Casimir bounds for Mn₁₃ as an open chain of 13

Sites 1, 2, 3, 6, 7, 8, 11, 12, 13 are Mn³⁺ (s = 2); sites 4, 5, 9, 10 are Mn²⁺ (s = 5/2). H = Σ J Sᵢ·Sⱼ over 12 bonds (model values, cm⁻¹):
J = −8 on 1–2, 6–7, 7–8, 12–13
J = 4 on 2–3, 3–4, 4–5, 9–10, 10–11, 11–12
J = 2 on 5–6, 8–9
Bound E₀, the lowest of its 2.5×10⁹ energies, by splitting H into solvable pieces.

Bounds, including those in the coupled state's steps, are rounded outwards (lower ones down, upper ones up). Gaps, the slack and its shares come from the printed numbers.

If H is a sum of pieces, E₀ is at least the sum of their lowest eigenvalues. S(A) sums the spins on the sites A, so S(A)² = Σ s(s+1) + 2Σ Sᵢ·Sⱼ. Two such spins of sizes a and b, coupled to c (written a ⊗ b → c), have S(A)·S(B) = [c(c+1) − a(a+1) − b(b+1)]/2. Images are under (1 13)(2 12)(3 11)(4 10)(5 9)(6 8).

Minimizing each bond, E₀ ≥ −4×8×2×2 − 2×4×2×(2 + 1) − 2×4×2×(5/2 + 1) − 2×4×(5/2)×(5/2 + 1) − 2×2×2×(5/2 + 1) = −330. That would need S₃·S(2,4) = −6 − 7 = −13, below its minimum −11.

A star is a site with some of its neighbours. A linear program shares the couplings among stars:
  4 S₃·S(2,4) ≥ −4×2×(9/2 + 1) = −44; likewise S₁₁·S(10,12)
  2 S₅·S(4,6) ≥ −2×(5/2)×(9/2 + 1) = −27.5; likewise S₉·S(8,10)
  −8 S₁·S₂ ≥ −8×2×2 = −32; likewise S₁₂·S₁₃
  2 S₄·S₅ ≥ −2×(5/2)×(5/2 + 1) = −17.5; likewise S₉·S₁₀
  −8 S₆·S₇ ≥ −8×2×2 = −32; likewise S₇·S₈
Pairs in several pieces get their full J: 2×2 = 4 on 4–5 (and pairs equivalent by symmetry). So E₀ ≥ −2×44 − 2×27.5 − 2×32 − 2×17.5 − 2×32 = −306.

Any state's mean energy bounds E₀ from above. A collinear state with 3, 5, 9, 11 down satisfies every bond and gives −4×32 − 2×25 − 2×20 − 2×16 − 2×10 = −270. In a coupled state Sᵢ acts as gᵢS(A) (projection theorem), with g = 1 at first. Joining A to B adds the energy K times the product S(A)·S(B), where K = Σ J gᵢgⱼ over the bonds between them:
  Align S(1,2,6,7,8) to 10: g = 1/5, inner bonds −3×8×4 = −96.
  Align S(3,5) to 9/2: g = 4/9 for s = 2 and 5/9 for s = 5/2.
  Align S(9,11) to 9/2: g = 4/9 for s = 2 and 5/9 for s = 5/2.
  Align S(12,13) to 4: g = 1/2, inner bonds −8×4 = −32.
  S(3,5) with S₄, 9/2 ⊗ 5/2 → 2: product (6 − 24.75 − 8.75)/2 = −13.75, K = 4×(4/9) + 4×(5/9) = 4, energy −55; g scales by (24.75 − 13.75)/6 = 11/6 and −5/6.
  S(9,11) with S₁₀, 9/2 ⊗ 5/2 → 2: product (6 − 24.75 − 8.75)/2 = −13.75, K = 4×(5/9) + 4×(4/9) = 4, energy −55; g scales by (24.75 − 13.75)/6 = 11/6 and −5/6.
  S(1,2,6,7,8) with S(3,4,5), 10 ⊗ 2 → 8: product (72 − 110 − 6)/2 = −22, K = 4×(1/5)×(22/27) + 2×(1/5)×(55/54) = 143/135, energy −3146/135; g scales by (110 − 22)/72 = 11/9 and −2/9.
  S(1…8) with S(12,13), 8 ⊗ 4 → 12: product (156 − 72 − 20)/2 = 32, K = 0, energy 0; g scales by (72 + 32)/156 = 2/3 and 1/3.
  S(1…8,12,13) with S(9,10,11), 12 ⊗ 2 → 10: product (110 − 156 − 6)/2 = −26, K = 2×(22/135)×(55/54) + 4×(1/6)×(22/27) = 638/729, energy < −22.75.
So E₀ ≤ −96 − 32 − 2×55 − 3146/135 − 22.75 < −284.05, with S = 10.

method | certified E₀ | relative gap to −292.56
12 bonds | ≥ −330.00 | 13%
+ 11 stars | ≥ −306.00 | 4.6%
+ mixtures of S(A)², S(B)², S(A)·S(B) on pairs, ≤ 6 connected sites, stars or bicliques (0.2 s) | ≥ −306.00 | 4.6%
SDP, ⟨O†O⟩ ≥ 0 for O linear in the spins (42 moments, <0.1 s) | ≥ −396.95 | 36%
SDP, O quadratic (1611 moments, 3 s) | ≥ −293.09 | 0.18%
collinear | ≤ −270.00 | 7.7%
coupled | ≤ −284.05 | 2.9%
matrix-product state (80 multiplets kept, S = 10, 3 s) | ≤ −292.56 | 0

Uncertified ⟨Sᵢ·Sⱼ⟩, averaged over images, in the matrix-product state (coupled state in brackets): 3.95 (4.00) on 1–2, −4.73 (−3.56) on 2–3, −5.75 (−6.11) on 3–4, −7.60 (−7.64) on 4–5, −5.35 (−4.40) on 5–6, 3.96 (4.00) on 6–7. The last split's slack, −292.56 + 306 = 13.44, divides among its pieces by how far their means in that state (from unrounded correlations) exceed their minima:
piece | mean | minimum | share with images
2 S₄·S₅ | −15.2 | −17.5 | 34%
4 S₃·S(2,4) | −41.9 | −44 | 31%
2 S₅·S(4,6) | −25.9 | −27.5 | 24%
−8 S₁·S₂ | −31.60 | −32 | 6%
−8 S₆·S₇ | −31.69 | −32 | 5%